Two bosons on a ring with a lattice of four wells

Two bosons (ħ = m = 1) move in the continuum on a ring of circumference 16, with −8 ≤ x ≤ 8, in the potential v(x) = −0.2 cos(πx/2). They have the Gaussian repulsion w(r) = 4 exp(−4r²) along the chord r = (16/π)|sin(πΔx/16)|. E is the lowest level without flux. What does a flux Φ of half a quantum do?

Bounds, including those on one-particle levels, are rounded outwards (lower ones down, upper ones up). Tabulated gaps come from the printed numbers.

The lowest one-particle levels are:
Φ | orbital | free wavenumber | energy to first order in v | certified at least
0 | 1 | 0 | 0 + 0 | −0.0161
0 | 2, 3 | ±(1/8)π | 0.0771 + 0 ± 0 | 0.0560, 0.0560
0 | 4, 5 | ±(1/4)π | 0.3084 + 0 ± 0.1000 | 0.2045, 0.4042
0 | 6, 7 | ±(3/8)π | 0.6940 + 0 ± 0 | 0.7063, 0.7063
½ | 1, 2 | ±(1/16)π | 0.0193 + 0 ± 0 | 0.0022, 0.0022
Dropping w gives E ≥ −2 × 0.0161 = −0.0322.

A preliminary trial state gives E ≤ 0.01. Bazley's inequality w ≥ P[P(w + c)⁻¹P]⁻¹P − c holds for any projection P and shift c > 0. If P keeps the orbital products with energy under the cutoff 0.01 + c, all others stay at or above 0.01, and a finite matrix gives the bound. For the orbitals (1,1) alone, ⟨w⟩ ≈ 0.232 would become 1/42.68 − 0.02 ≈ 0.003 at c = 0.02. The cutoff 0.03 keeps one state and gives −0.029.

Rayleigh–Ritz gives upper bounds, and gaps are relative to w's effect, 0.0356.
c | cutoff | states | lower | upper | gap | time
0.02 | 0.03 | 1 | −0.03 | 0.20 | 646% | 30 ms
0.1 | 0.11 | 3 | −0.02 | 0.20 | 618% | 30 ms
0.3 | 0.31 | 9 | −0.008 | 0.011 | 53% | 30 ms
1 | 1.01 | 23 | 0.0004 | 0.0059 | 15% | 30 ms
3 | 3.01 | 67 | 0.0028 | 0.0040 | 3.4% | 40 ms
10 | 10.01 | 211 | 0.003337 | 0.003387 | 0.14% | 70 ms
30 | 30.01 | 626 | 0.0033525 | 0.0033532 | 0.0020% | 0.38 s
At the fixed cutoff 10.01, c = 0.5 gives 0.002813, c = 5 gives 0.003294, c = 10 gives 0.003337 and c = 11 gives only the omitted states' 10.01 − 11 = −0.99. Altogether 0.0033525 ≤ E ≤ 0.0033532. Even without w, the enclosures of the orbital energies would leave a gap of 2.4×10⁻⁷.

The same method encloses the other state.
state | bound without w | main orbitals and weight | lower | upper | minus E
lowest level at Φ = ½ | 0.0044 | degenerate | 0.0389413 | 0.0389422 | [0.0355881, 0.0355897]
The flux raises the ground state by between 0.0355881 and 0.0355897.

Other repulsions give:
w | ground state at Φ = 0 | at Φ = ½ | shift
0.4 exp(−4r²) | [−0.01658, −0.01657] | [0.01973, 0.01974] | [0.03630, 0.03632]
exp(−4r²) | [−0.00701, −0.00699] | [0.02896, 0.02897] | [0.03595, 0.03598]
2 exp(−4r²) | [−0.00088, −0.00087] | [0.03484, 0.03485] | [0.03571, 0.03573]
6 exp(−4r²) | [0.00507, 0.00508] | [0.04062, 0.04063] | [0.03554, 0.03556]